A one-dimensional complex A₂B₂C with contact forces

The real line holds two bosons A of mass 5 and charge −1, two bosons B of mass 5 and charge 1 and one particle C of mass 3 and charge 1. H = Σpᵢ²/2mᵢ + Σgᵢⱼδ(xᵢ − xⱼ) over ten pairs (ħ = 1), with the charges' products g(AA) = 1, g(AB) = −1, g(AC) = −1, g(BB) = 1 and g(BC) = 1. Is A₂B₂C stable, and where is the bottom E of its spectrum?

Decimal bounds are rounded outwards (lower ones down, upper ones up). Percentages come from the printed bounds.

A pair of reduced mass μ has the cusp exp(−κ|x|), with κ = −μg: κ(AA) = −1 × 5/2 = −5/2, κ(AB) = 1 × 5/2 = 5/2, κ(AC) = 1 × 15/8 = 15/8, κ(BB) = −1 × 5/2 = −5/2 and κ(BC) = −1 × 15/8 = −15/8. So AB is bound at −½ × 5/2 × 1 = −5/4 and AC is bound at −½ × 15/8 × 1 = −15/16.

Hall–Post: the internal kinetic energy is the sum of the pairs' relative ones with weights (mᵢ + mⱼ)/23, and each weight divides that pair's energy. Dropping the AA, BB and BC repulsion leaves E ≥ −4 × (5/4)/(10/23) − 2 × (15/16)/(8/23) = −1081/64 ≥ −16.8907.

Barta: E is at least the least Hψ/ψ of any positive ψ. The product ψ of the ten cusps cancels every δ, and decays in each gap at the rate a = Σκ of the pairs spanning it. With vᵢ = −∂ᵢ ln ψ/mᵢ, the 16 orderings up to reflection have
ordering | a | v | Hψ/ψ = −Σ½mv²
AABBC | 35/8, 55/4, 35/8, 0 | −7/8, −15/8, 15/8, 7/8, 0 | −685/32
AABCB | 35/8, 55/4, 35/8, 5/8 | −7/8, −15/8, 15/8, 5/4, 1/8 | −175/8
AACBB | 35/8, 55/4, 25/4, 5/8 | −7/8, −15/8, 5/2, 9/8, 1/8 | −745/32
ABABC | 35/8, 0, 35/8, 0 | −7/8, 7/8, −7/8, 7/8, 0 | −245/32
ABACB | 35/8, 0, 35/8, 5/8 | −7/8, 7/8, −7/8, 5/4, 1/8 | −65/8
ABBAC | 35/8, 0, 5/8, 0 | −7/8, 7/8, −1/8, 1/8, 0 | −125/32
ABBCA | 35/8, 0, 5/8, 35/8 | −7/8, 7/8, −1/8, −5/4, 7/8 | −65/8
ABCAB | 35/8, 0, 0, 5/8 | −7/8, 7/8, 0, −1/8, 1/8 | −125/32
ABCBA | 35/8, 0, 0, 35/8 | −7/8, 7/8, 0, −7/8, 7/8 | −245/32
ACABB | 35/8, 5/8, 25/4, 5/8 | −7/8, 5/4, −9/8, 9/8, 1/8 | −85/8
ACBAB | 35/8, 5/8, 0, 5/8 | −7/8, 5/4, 1/8, −1/8, 1/8 | −35/8
BAABC | 5/8, 0, 35/8, 0 | −1/8, 1/8, −7/8, 7/8, 0 | −125/32
BAACB | 5/8, 0, 35/8, 5/8 | −1/8, 1/8, −7/8, 5/4, 1/8 | −35/8
BABAC | 5/8, 0, 5/8, 0 | −1/8, 1/8, −1/8, 1/8, 0 | −5/32
BACAB | 5/8, 0, 0, 5/8 | −1/8, 1/8, 0, −1/8, 1/8 | −5/32
BBAAC | 5/8, 25/4, 5/8, 0 | −1/8, −9/8, 9/8, 1/8, 0 | −205/32
The least value, in AACBB, proves E ≥ −745/32 ≥ −23.2813. The rate between AB and ABC is 0, so ψ is not normalizable and is no trial state.

The v need not be a gradient. Squaring ∂ᵢ + mᵢvᵢ proves E ≥ −max Σ½mv² whenever the separation speeds of two neighbours, before and after their exchange, add up to at least −2g: −2 for AA, 2 for AB, 2 for AC, −2 for BB and −2 for BC. The optimum rounds to this, with v reversed and negated in mirror images.
ordering | v | Σ½mv²
AABBC | 0.01, −0.97, 0.98, 0, 0 | 4.7535
AABCB | −0.02, −1.02, 0.92, 0.2, 0 | 4.778
AACBB | 0, −0.89, 1.36, 0.08, 0 | 4.77065
ABABC | −0.95, −0.08, −0.03, 0.99, 0.14 | 4.75415
ABACB | −0.92, −0.04, 0.02, 1.31, 0.16 | 4.75915
ABBAC | −0.88, 0.46, −0.54, 0.44, 0.85 | 4.76175
ABBCA | −0.69, 0.69, 0, −0.99, 0.6 | 4.75065
ABCAB | −0.98, 0.26, −0.51, 0.2, 0.82 | 4.74115
ABCBA | −0.69, 0.69, 0, −0.69, 0.69 | 4.761
ACABB | −0.88, 0.03, −0.22, 1.04, 0.04 | 4.76635
ACBAB | −0.8, 0.67, −0.56, 0.18, 0.8 | 4.73835
BAABC | −0.74, 0.39, −0.61, 0.91, 0.07 | 4.7571
BAACB | −0.69, 0.43, −0.57, 1.23, 0.07 | 4.74635
BABAC | −0.93, −0.27, 0.05, 0.53, 1.06 | 4.7384
BACAB | −0.96, −0.2, 0, 0.2, 0.96 | 4.808
BBAAC | 0, −0.95, 0.73, −0.27, 0.82 | 4.77935
In BBAAC, for instance, BB has 2 × (−0.95) = −1.9, BA has 1.68 + 0.32 = 2 with BABAC, AA has 2 × (−1) = −2 and AC has 1.09 + 0.91 = 2 with BBACA. Hence E ≥ −4.808.

For an upper bound, let the rate in a gap depend freely on the two groups that it separates: a = 4.4 for A–AB₂C, 2.6 for B–A₂BC, 1.5 for C–A₂B₂, 10.9 for A₂–B₂C, 2.6 for AB–ABC, 2.9 for AC–AB₂, 6.8 for B₂–A₂C and 5.4 for BC–A₂B.
ordering | probability, rounded to sum to 1 | v | Σ½mv² | contacts Σga
AABBC | 0.0153 | −0.88, −1.3, 1.1, 0.78, 0.5 | 11.08 | 4.4 − 10.9 + 5.4 + 1.5 = 0.4
AABCB | 0.0088 | −0.88, −1.3, 1.1, 14/15, 0.52 | 11.17 | 4.4 − 10.9 + 5.4 + 2.6 = 1.5
AACBB | 0.0070 | −0.88, −1.3, 41/30, 0.84, 0.52 | 11.40 | 4.4 − 10.9 + 6.8 + 2.6 = 2.9
ABABC | 0.0640 | −0.88, 0.36, −0.56, 0.78, 0.5 | 4.940 | −4.4 − 2.6 − 5.4 + 1.5 = −10.9
ABACB | 0.0369 | −0.88, 0.36, −0.56, 14/15, 0.52 | 5.027 | −4.4 − 2.6 − 5.4 + 2.6 = −9.8
ABBAC | 0.1191 | −0.88, 0.36, −0.06, 0.28, 0.5 | 2.840 | −4.4 + 2.6 − 2.9 − 1.5 = −6.2
ABBCA | 0.0406 | −0.88, 0.36, −0.06, −0.5, 0.88 | 4.580 | −4.4 + 2.6 + 2.9 − 4.4 = −3.3
ABCAB | 0.0766 | −0.88, 0.36, 0, 0, 0.52 | 2.936 | −4.4 + 2.6 − 2.6 − 2.6 = −7
ABCBA | 0.0226 | −0.88, 0.36, 0, −0.36, 0.88 | 4.520 | −4.4 + 2.6 + 2.6 − 4.4 = −3.6
ACABB | 0.0263 | −0.88, 0.5, −0.78, 0.84, 0.52 | 6.272 | −4.4 − 2.9 − 6.8 + 2.6 = −11.5
ACBAB | 0.0687 | −0.88, 0.5, 0.06, 0, 0.52 | 2.996 | −4.4 + 2.9 − 2.6 − 2.6 = −6.7
BAABC | 0.1082 | −0.52, 0, −0.56, 0.78, 0.5 | 3.356 | −2.6 + 2.6 − 5.4 + 1.5 = −3.9
BAACB | 0.0624 | −0.52, 0, −0.56, 14/15, 0.52 | 3.443 | −2.6 + 2.6 − 5.4 + 2.6 = −2.8
BABAC | 0.2015 | −0.52, 0, −0.06, 0.28, 0.5 | 1.256 | −2.6 − 2.6 − 2.9 − 1.5 = −9.6
BACAB | 0.0649 | −0.52, 0, 0, 0, 0.52 | 1.352 | −2.6 − 2.6 − 2.6 − 2.6 = −10.4
BBAAC | 0.0771 | −0.52, −0.84, 0.78, 0.28, 0.5 | 4.532 | 2.6 − 6.8 + 2.9 − 1.5 = −2.8
The unrounded entries give E ≤ −3.3550, and sums of 3, 8 and 24 such functions, with identical particles told apart and then symmetrized, give −3.4323, −3.5285 and −3.6491 (3.7 s).

Against E ≤ −3.6491, relative gaps are 363% for Hall–Post, 538% for Barta and 30% for the unrounded v, whose bound is −4.7581 (30 ms). Dropping the AA repulsion lowers that to −5.895. Dropping the BB repulsion lowers that to −5.694. Dropping the BC repulsion lowers that to −6.290.

The same bound on the fragments gives thresholds of at least −3.9354 for C + A₂B₂, at least −3.4488 for B + A₂BC, at least −3.1598 for AC + AB₂, at least −3.1144 for AB + ABC, at least −2.5776 for A + AB₂C, at least −2.2223 for BC + A₂B, at least −1.8262 for B₂ + A₂C and 0 for A₂ + B₂C. The upper bound is not below the value for C + A₂B₂, so stability is left open.